The form factor and contact density of a quark pair in the Cornell potential, for l = 0

One particle moves in the 3D continuum with H = −½∇² + V, where V = −1/(2r) + r. Its lowest state with angular momentum l = 0 is ψ, with energy E₀. Enclose the form factor F = ⟨sin(qr)/(qr)⟩ at q = 3/2 and the contact density 2π|ψ(0)|², using trial functions that are exp(−κr) times a polynomial of n terms. Bounds are rounded outwards. Widths are taken from the printed bounds; other table entries, intermediate steps and diagnostics use unrounded values.

The bound τ is rounded up, except where it multiplies another number. The table's energies E and the margin after “within” are rounded up too.

As r is convex in 1/r, it lies above its tangent at r = 3/2, 3 − 9/(4r). So V ≥ 3 − 11/(4r), and the second l = 0 level is at least β = 3 − (11/4)²/8 = 263/128 ≈ 2.054.

Take the radial trial function φ = g = exp(−6r/5). Averages over the density g²r² are [rᵏ] = (k + 2)!/(2×(12/5)ᵏ). Hφ = hg, with h = 7/(10r) − 18/25 + r. So E = [h] = 21/25 − 18/25 + 5/4 = 137/100 = 1.37, and [h²] = 882/625 − 756/625 + 1199/625 − 9/5 + 25/12 = 721/300 ≈ 2.40333, which before rounding leaves the variance σ² ≈ 0.52643. By Temple and Eckart, φ's angle to ψ has tan θ ≤ τ = σ/(β − E) = 0.72556/0.68469 ≈ 1.060.

Expanding ⟨ψ|A|φ⟩ about either state shows that their means differ by at most τ(Δ + Δ_ψ), where Δ and Δ_ψ are the standard deviations of A in φ and ψ. For A = sin(3r/2)/(3r/2), φ has ⟨A⟩ = 4096/7921 ≈ 0.5171 and ⟨A²⟩ = 16/41, so Δ = 0.3505. The gap limits ψ's spread: Aψ's excited part has the energy ½⟨A′²⟩, so Δ_ψ² ≤ ⟨A′²⟩/(2(β − E)) ≤ 0.6410², as |A′| ≤ 3/4. So ⟨A⟩ ≤ 0.5171 + 1.060×(0.3505 + 0.6410) ≈ 1.57, and likewise ⟨A⟩ ≥ −0.534. Trivially, also ⟨A⟩ ≤ 1.

Schwinger's identity gives 2π|ψ(0)|² = ⟨V′⟩, so take A = V′ − 1 = 1/(2r²), which lies between 0 and 1/(2r²) ≤ 4T by Hardy's inequality. For l = 0, the kinetic energy T obeys T/2 − 1/(2r) ≥ −1/4, so T ≤ 2(H + 1/4). The error δ = φ − ψ cos θ has ‖δ‖² ≤ τ²/(1 + τ²) = 0.529 and, by Temple, ⟨δ|H − E₀|δ⟩ = E − E₀ ≤ σ²/(β − E) = 0.769. So ⟨δ|T|δ⟩ ≤ 2(0.769 + 0.529×1.620) ≈ 3.26. In φ, ⟨A⟩ = 36/25 = 1.44, and since √⟨A⟩ is a norm, cos θ √⟨A⟩ in ψ is within 3.61 of 1.200. That gives [1.0, 50.1] for 2π|ψ(0)|².

Each row takes the round κ with the least τ, in a range set by a numerical estimate of ⟨r⟩, with round coefficients up to n = 2 and Ritz vectors beyond, all evaluated in exact rationals. The times leave out the search:
n | κ | ms | E | σ | τ | F in φ | in ψ | ⟨V′⟩ in φ | in ψ
1 | 6/5 | 0.4 | 1.37000 | 0.726 | 1.06 | 0.5171 | [−0.54, 1.00] | 2.440 | [1.0, 50.1]
2 | 2 | 0.5 | 1.28572 | 0.281 | 0.366 | 0.6027 | [0.273, 0.932] | 2.429 | [1.00, 9.29]
3 | 5/2 | 1 | 1.27950 | 0.106 | 0.137 | 0.6028 | [0.481, 0.724] | 2.386 | [1.35, 4.16]
4 | 2 | 2 | 1.27880 | 0.0402 | 0.0519 | 0.6041 | [0.558, 0.650] | 2.383 | [1.90, 2.97]
6 | 9/4 | 2 | 1.27846 | 0.0142 | 0.0183 | 0.6055 | [0.589, 0.622] | 2.384 | [2.20, 2.58]
8 | 7/2 | 7 | 1.27846 | 0.00114 | 0.00147 | 0.6055 | [0.6041, 0.6068] | 2.385 | [2.369, 2.400]
12 | 3 | 7 | 1.27846 | 1.08×10⁻⁵ | 1.40×10⁻⁵ | 0.605463 | [0.605450, 0.605476] | 2.38457 | [2.38443, 2.38472]

The last intervals are 0.0043% and 0.012% of their middles wide. Finite differences (uncertified) give F = 0.6055 and 2π|ψ(0)|² = 2.385, and the rest of the spectrum from 2.86, so β keeps 49% of the gap. The worked φ's true tan θ is 0.21, against 1.1. For F, the true Δ_ψ is 0.280, against the last row's bound of 0.602. The worked φ's own value at the origin would give 3.456, and its ⟨V′⟩ is 2.440.